Weighted Anderson clusters for the spin-½ Heisenberg period-three chain

Each cell n ∈ ℤ has spins aₙ, bₙ and cₙ of length ½ (ħ = 1), and

H = Σₙ [aₙ·bₙ + 0.75 bₙ·cₙ + 1.5 cₙ·aₙ₊₁].

Bound the ground-state energy per cell, e, by sharing each coupling among its copies in a finite cluster, equally and then optimally.

Gaps and percentage ranges come from the printed, rounded bounds, and the ranges are rounded outwards (lower ends down, upper ends up).

If the translates of K add up to H, then e is at least K's lowest level. All bounds are verified and rounded outwards. On the consecutive sites b₁, c₁, a₂, b₂ (written b₁…b₂), equal shares give

K = a₂·b₂ + (3/4) b₁·c₁ + (3/2) c₁·a₂.

For total spin 0, with b₁ + c₁ of length 0 or 1, the matrix is [[−21/16, 3√3/8], [3√3/8, −5/16]]. The sectors of K begin at −(13 + 2√43)/16 ≈ −1.6322 for total spin 0 (2 multiplets), −1.253 for 1 (3) and 0.8125 for 2 (1). So e ≥ −1.633.

On a₁…b₂, equal shares give

K = (1/2) (a₁·b₁ + a₂·b₂) + (3/4) b₁·c₁ + (3/2) c₁·a₂.

The sectors of K begin at −1.6112 for total spin ½ (5 multiplets), −1.083 for 3/2 (4) and 0.8125 for 5/2 (1). So e ≥ −1.612.

The lowest multiplet has ⟨a₁·b₁⟩ = −0.68 and ⟨a₂·b₂⟩ = −0.21. To first order, moving part of a positive coupling to a copy with a higher mean raises the level. Optimizing and rounding gives

K = 0.25 a₁·b₁ + 0.75 a₂·b₂ + 0.75 b₁·c₁ + 1.5 c₁·a₂.

The sectors of K begin at −1.5471 for total spin ½, −1.155 for 3/2 and 0.8125 for 5/2. So e ≥ −1.548.

Matrix-product states of bond dimension χ give e ≤ −1.439 (χ = 2), −1.476 (χ = 4), −1.480 (χ = 8), −1.48159 (χ = 16) and −1.4817 (χ = 32 to 48). For 13 of the 31 clusters tried, picked by their results, the table has the lower bound with equal shares, that level's total spin, and the bound with optimized shares. A gap is the distance to −1.4817 as a fraction of |e| ≈ 1.4817.

cluster | spins | states | equal shares | total spin | gap | optimized | gap | time
b₁…b₂ | 4 | 16 | −1.633 | 0 | 10% | −1.633 | 10% | 0.01 s
c₁…a₃ | 5 | 32 | −1.558 | ½ | 5.1% | −1.547 | 4.4% | 0.01 s
c₁…b₃ | 6 | 64 | −1.650 | 0 | 11% | −1.547 | 4.4% | 0.01 s
b₁…b₃ | 7 | 128 | −1.520 | ½ | 2.6% | −1.510 | 1.9% | 0.02 s
b₁…c₃ | 8 | 256 | −1.576 | 0 | 6.4% | −1.510 | 1.9% | 0.06 s
c₁…b₄ | 9 | 512 | −1.537 | ½ | 3.7% | −1.501 | 1.3% | 0.06 s
a₁…a₄ | 10 | 1024 | −1.623 | 0 | 9.5% | −1.504 | 1.5% | 0.2 s
b₁…b₄ | 10 | 1024 | −1.529 | 0 | 3.2% | −1.501 | 1.3% | 0.1 s
c₁…c₄ | 10 | 1024 | −1.579 | 0 | 6.6% | −1.501 | 1.3% | 0.1 s
b₁…c₄ | 11 | 2048 | −1.536 | ½ | 3.7% | −1.498 | 1.1% | 0.1 s
b₁…a₅ | 12 | 4096 | −1.560 | 0 | 5.3% | −1.49701 | 1.0% | 0.4 s
b₁…b₅ | 13 | 8192 | −1.506 | ½ | 1.6% | −1.4915 | 0.66% | 0.4 s
b₁…c₅ | 14 | 16384 | −1.536 | 0 | 3.7% | −1.4915 | 0.66% | 2 s

So −1.4915 ≤ e ≤ −1.4817. The lower bound comes from the row b₁…b₅, by a separate certificate that is not printed. Optimized, c₁…b₄ already beats the −1.506 of 13 spins with equal shares. On b₁…c₄ optimizing gains 0.038. With the rest kept equal, reweighting aₙ·bₙ alone recovers 17% of the unrounded gain; bₙ·cₙ alone, 85%; cₙ·aₙ₊₁ alone, 14% (separate gains need not add up).

On b₁…b₅, the rounded shares below, listed from left to right, prove e ≥ −1.492. This cluster's −1.4915 in the table above uses the shares before rounding. At the optimum, some state of the lowest level gives all copies of a term one mean. The means are uncertified.

term | copies' means at equal shares | new shares | common mean at the optimum | trial state
aₙ·bₙ | −0.46, −0.37, −0.36, −0.49 | 0.2, 0.39, 0.33, 0.08 | −0.398 | −0.390
bₙ·cₙ | −0.49, −0.29, −0.32, −0.41 | 0.06, 0.24, 0.3, 0.15 | −0.353 | −0.343
cₙ·aₙ₊₁ | −0.49, −0.58, −0.57, −0.50 | 0.21, 0.56, 0.54, 0.19 | −0.552 | −0.556

The classical energy is −0.8125, so fluctuations deepen it by 82.3 to 83.6%. Linear spin-wave theory gives −1.4293, above [−1.4915, −1.4817].

With coupling J on cₙ·aₙ₊₁, the cluster a₁…b₂ has these rounded best shares. The upper bounds use χ ≤ 16.

J | equal-share bound | shares of aₙ·bₙ | e ≥ | e ≤
0.375 | −1.053 | 0.75, 0.25 | −1.022 | −0.980
0.75 | −1.174 | 0.5, 0.5 | −1.174 | −1.115
2.25 | −2.134 | 0.1, 0.9 | −1.994 | −1.933
3 | −2.678 | 0, 1 | −2.493 | −2.432